A particle in a polyomino of 16 squares

· A B C D ·
E F G H I J
· K L M N ·
O P · · · ·

A to P are unit squares. Bound the lowest eigenvalue λ of the continuum −∇² in the lettered region, with ψ = 0 on its walls. Where is the coarse lower bound's slack?

Bounds are rounded outwards (lower ones down, upper ones up). Gaps come from the printed bounds.

Enlarging the region lowers λ, so the enclosing 6×4 box gives λ ≥ π²(1/36 + 1/16) ≥ 0.8910. Rounding it into a disc of the same area 16 also lowers it (Faber–Krahn), so λ ≥ 2.4048²π/16 ≥ 1.135. Along a wall-to-wall chord of length ℓ, the kinetic energy is at least π²/ℓ² per unit probability. Summed over the axis-parallel chords through a point, 1/ℓ² is 1/36 + 1/16 = 13/144 in F; 1/16 + 1/16 = 1/8 in A and K; 1/36 + 1/9 = 5/36 in G, H and I; 1/16 + 1/9 = 25/144 in B, C, D, L, M and N; 1/16 + 1/4 = 5/16 in P; 1/36 + 1 = 37/36 in E and J; and no less in O. So λ ≥ 13π²/144 ≥ 0.8910.

The inscribed 4×3 rectangle ABCDFGHIKLMN gives λ ≤ 25π²/144 ≤ 1.714. A better trial state mixes the normalized ground states of three rectangles, each extended by zero: u₁ on ABCDFGHIKLMN (4×3, level 1.714), u₂ on EFGHIJ (6×1, level 10.15) and u₃ on AFKP (1×4, level 10.49). Where they overlap, (∫uᵢuⱼ, ∫∇uᵢ·∇uⱼ) is (0.670, 0.919) for u₁u₂; (0.213, 0.264) for u₁u₃; (0.211, 0.189) for u₂u₃. These are rounded to the safe side, and ψ = 100u₁ + 3u₂ + u₃ has ∫ψ² ≥ 10455.866 and ∫|∇ψ|² ≤ 17847.174, so λ ≤ 1.707.

Hersch's method gives each shared edge its own number p, and adds p∫ψ² over that edge to the energy on one side and −p∫ψ² on the other, which changes nothing in total. Each square then separates into intervals with these Robin coefficients at their ends (∞ at walls), and λ is at least the lowest square's level. The table gives each interval's two coefficients and its ground state, with rounded constants and coordinates measured within the square, and adds up the exact levels, each rounded down.

square | x ends: ground state | y ends: ground state | level ≥
A | (∞, −0.6): sin(1.05x) | (−0.83, ∞): sin(0.702(1−y)) | 1.108 + 0.492 = 1.600
B | (0.6, 0.02): cos(0.721x − 0.69) | (−0.61, ∞): sin(1.04(1−y)) | 0.520 + 1.082 = 1.602
C | (−0.02, 0.62): cos(0.698x + 0.029) | (−0.6, ∞): sin(1.05(1−y)) | 0.486 + 1.108 = 1.594
D | (−0.62, ∞): sin(1.03(1−x)) | (−0.81, ∞): sin(0.741(1−y)) | 1.057 + 0.548 = 1.605
E | (∞, −2.89): sinh(2.87x) | (∞, ∞): sin(πy) | −8.246 + 9.869 = 1.623
F | (2.89, −0.64): sin(0.477x + 0.16) | (0.72, 0.83): cos(1.17y − 0.55) | 0.227 + 1.367 = 1.594
G | (0.64, 0.02): cos(0.740x − 0.71) | (0.54, 0.61): cos(1.02y − 0.49) | 0.547 + 1.046 = 1.593
H | (−0.02, 0.66): cos(0.716x + 0.028) | (0.6, 0.6): cos(1.04y − 0.52) | 0.513 + 1.089 = 1.602
I | (−0.66, 2.89): sin(0.429(1−x) + 0.15) | (0.8, 0.81): cos(1.19y − 0.59) | 0.184 + 1.415 = 1.599
J | (−2.89, ∞): sinh(2.87(1−x)) | (∞, ∞): sin(πy) | −8.246 + 9.869 = 1.623
K | (∞, −0.36): sin(1.30x) | (2.15, −0.72): sinh(0.283y + 0.13) | 1.692 − 0.081 = 1.611
L | (0.36, 0.02): cos(0.585x − 0.55) | (∞, −0.54): sin(1.12y) | 0.342 + 1.259 = 1.601
M | (−0.02, 0.63): cos(0.703x + 0.028) | (∞, −0.6): sin(1.05y) | 0.493 + 1.108 = 1.601
N | (−0.63, ∞): sin(1.02(1−x)) | (∞, −0.8): sin(0.759y) | 1.031 + 0.576 = 1.607
O | (∞, −2.89): sinh(2.87x) | (∞, ∞): sin(πy) | −8.246 + 9.869 = 1.623
P | (2.89, ∞): sin(2.44(1−x)) | (∞, −2.15): sinh(2.08y) | 5.955 − 4.346 = 1.609

Hence λ ≥ 1.593, set by G. Subdividing tightens this. Each row below uses the optimal p on its grid for the lower bound, and Rayleigh–Ritz with piecewise biquadratic functions for the upper one. Graded parts grow as 1:3:5:… from both ends.

parts per side | numbers p | functions | lower | upper | gap/upper | time
1 | 21 | 43 | 1.599 | 1.648 | 3.0% | 9 ms
2 equal | 106 | 213 | 1.611 | 1.641 | 1.8% | 20 ms
4 equal | 468 | 937 | 1.623 | 1.639 | 0.98% | 0.1 s
8 equal | 1960 | 3921 | 1.6304 | 1.6370 | 0.40% | 0.2 s
8 graded | 1960 | 3921 | 1.6334 | 1.6364 | 0.18% | 0.2 s
16 graded | 8016 | 16033 | 1.63539 | 1.63626 | 0.053% | 1.0 s

The certificate's 1.593 closes 91% of the gap between Faber–Krahn's 1.135 and the upper bound 1.63626.

With undivided squares, the best p makes all 16 levels equal, and their Lagrange multipliers act as probabilities. On the best trial state the 16 inequalities have a total slack of 1.63626 − 1.599 ≈ 0.037. The shares, uncertified, are:

square | multiplier | trial probability | slack
G | 23.7% | 24.1% | 0.4%
H | 22.8% | 23.6% | 0.1%
L | 8.1% | 7.9% | 3.9%
B | 7.4% | 7.6% | 0.3%
M | 7.4% | 7.6% | 0.2%
C | 7.3% | 7.5% | 0.2%
F | 7.4% | 6.9% | 29.8%
I | 6.8% | 6.5% | 27.8%
K | 2.8% | 2.3% | 19.8%
A | 2.0% | 1.9% | 2.5%
D, N (each) | 1.9% | 1.9% | 2.4%
E | 0.2% | 0.1% | 3.0%
J | 0.2% | 0.1% | 2.7%
P | 0.1% | 0.1% | 4.4%
O | <0.1% | <0.1% | 0.1%